The best order of 6 unequal ions on a ring

6 classical particles move on a circle of radius 1: 2 of kind A (charge q = 1), 1 of kind B (charge q = 2), 2 of kind C (charge q = 3) and 1 of kind D (charge q = 9). A pair at chord distance r adds qq′/r. Find the order in the ground state, and enclose its energy E₀.

Bounds, including the cost of other orders, are rounded outwards (lower ones down, upper ones up), and the closest rival's energy down and its slack up. Percentages come from the printed bounds.

Clusters first. Each pair is best off diametrically opposite, which gives AA 1 × 0.5, AB 2 × 1, AC 4 × 1.5, AD 2 × 4.5, BC 2 × 3, BD 1 × 9, CC 1 × 4.5, CD 2 × 13.5. So E₀ ≥ 64. The sum of a triple's three such pair energies has the minimum (certified as below) AAB 2.859 (×1), AAC 3.954 (×2), AAD 10.305 (×1), ABC 6.228 (×4), ABD 15.824 (×2), ACC 8.437 (×2), ACD 21.231 (×4), BCC 12.079 (×1), BCD 28.524 (×2), CCD 35.587 (×1). Each pair lies in 4 triples, and dividing the total by 4 gives E₀ ≥ 71.03. The 15 clusters of 4, divided by 6, give 76.71. The 6 clusters of 5, divided by 4, give 81.58.

In a fixed cyclic order a pair's angle θ stays between 0 and 2π, and with r = 2 sin(θ/2) its energy has a second derivative of at least (1/8)qq′. Under shifts δ with Σqδ = 0, the pairs' Taylor terms ½ × (1/8)qq′(δ − δ′)² add up to (19/16)Σqδ², as Σq = 19. So trial angles with net torques G (per radian) bound their whole order by E ≥ E_trial − Σ (4/19)G²/q. Take ABCCAD at 0, 40.9, 96.5, 160.1, 208.7, 284.9 degrees. For each later particle, a row gives the distance, the pair energy and the torque on that particle, each calculated from the angles.
A₁ | 0.699, 2.862132, 3.837767 | 1.492, 2.010569, 0.897251 | 1.97, 1.522906, 0.13358 | 1.938, 0.516102, −0.066016 | 1.219, 7.383664, −4.802605
B₂ | 0.933, 6.432431, 6.100096 | 1.725, 3.478206, 1.020326 | 1.989, 1.005694, 0.053739 | 1.696, 10.612606, −3.315746
C₃ | 1.054, 8.539616, 6.886495 | 1.66, 1.807202, 0.607195 | 1.995, 13.536352, −0.497024
C₄ | 0.823, 3.645073, 4.036471 | 1.772, 15.23352, 3.981946
A₅ | 1.234, 7.292931, 4.65051
particle | G | slack
A₁ | 0.000023 | 1.1×10⁻¹⁰
B₂ | −0.020648 | 4.5×10⁻⁵
C₃ | 0.000681 | 3.3×10⁻⁸
C₄ | 0.021984 | 3.4×10⁻⁵
A₅ | −0.019121 | 7.7×10⁻⁵
D₆ | 0.017081 | 6.8×10⁻⁶
The rows' pair energies sum to 14.295373 + 21.528937 + 23.88317 + 18.878593 + 7.292931. The minimum for ABCCAD is therefore in [85.87884, 85.87901].

trial for ABCCAD | lower | upper | gap/E₀
equal spacing | 74 | 88 | 16%
equilibrium rounded to 5° | 85.809 | 85.894 | 0.099%
equilibrium rounded to 1° | 85.867 | 85.881 | 0.016%
equilibrium rounded to 0.1° | 85.87884 | 85.87901 | 0.00020%
Measured from the final upper bound, the cluster bounds leave 25%, 17%, 11% and 5.0%.

The closest rival, ACBCAD, taken at 0, 48.3, 103.9, 159.5, 207.8, 283.9, has the torques 0.0045, 0.0067, 0, −0.0067, −0.0045, 0, so it can't go below its energy less its slack, 85.879897 − 0.000015 = 85.879882. Certifying all 16 orders (up to rotation and reflection) at their equilibria, in interval arithmetic, took 0.02 s.
rank | order | spacings, each to the nearest degree | E, at least
1 | ABCCAD | 41, 56, 64, 49, 76, 75 | 85.8789836
2 | ACBCAD | 48, 56, 56, 48, 76, 76 | 85.879894
3 | ACACBD | 48, 45, 45, 57, 88, 76 | 85.9717
4 | ABDACC | 40, 87, 76, 48, 63, 45 | 85.982
5 | AACCBD | 32, 45, 63, 57, 88, 74 | 85.988
6 | ABCACD | 41, 55, 46, 46, 97, 75 | 86.077
7 | AACBCD | 32, 45, 55, 56, 98, 74 | 86.107
8 | ABCADC | 38, 55, 48, 76, 97, 46 | 86.130
9 | ABCDAC | 38, 56, 97, 76, 48, 45 | 86.142
10 | ABACCD | 40, 38, 45, 64, 98, 75 | 86.156
11 | AABCCD | 31, 38, 55, 65, 98, 74 | 86.174
12 | ABDCAC | 39, 87, 97, 46, 45, 45 | 86.186
13 | AACBDC | 30, 44, 57, 88, 97, 45 | 86.281
14 | AABDCC | 29, 38, 86, 98, 64, 44 | 86.327
15 | ABACDC | 38, 38, 45, 97, 97, 45 | 86.398
16 | AABCDC | 29, 37, 55, 97, 97, 45 | 86.473
The first equilibrium's energy is at most 85.8789837. So 85.8789836 ≤ E₀ ≤ 85.8789837, and the ground state is ABCCAD. Any inequivalent order costs at least 0.00091 more, about 0.0011% of E₀.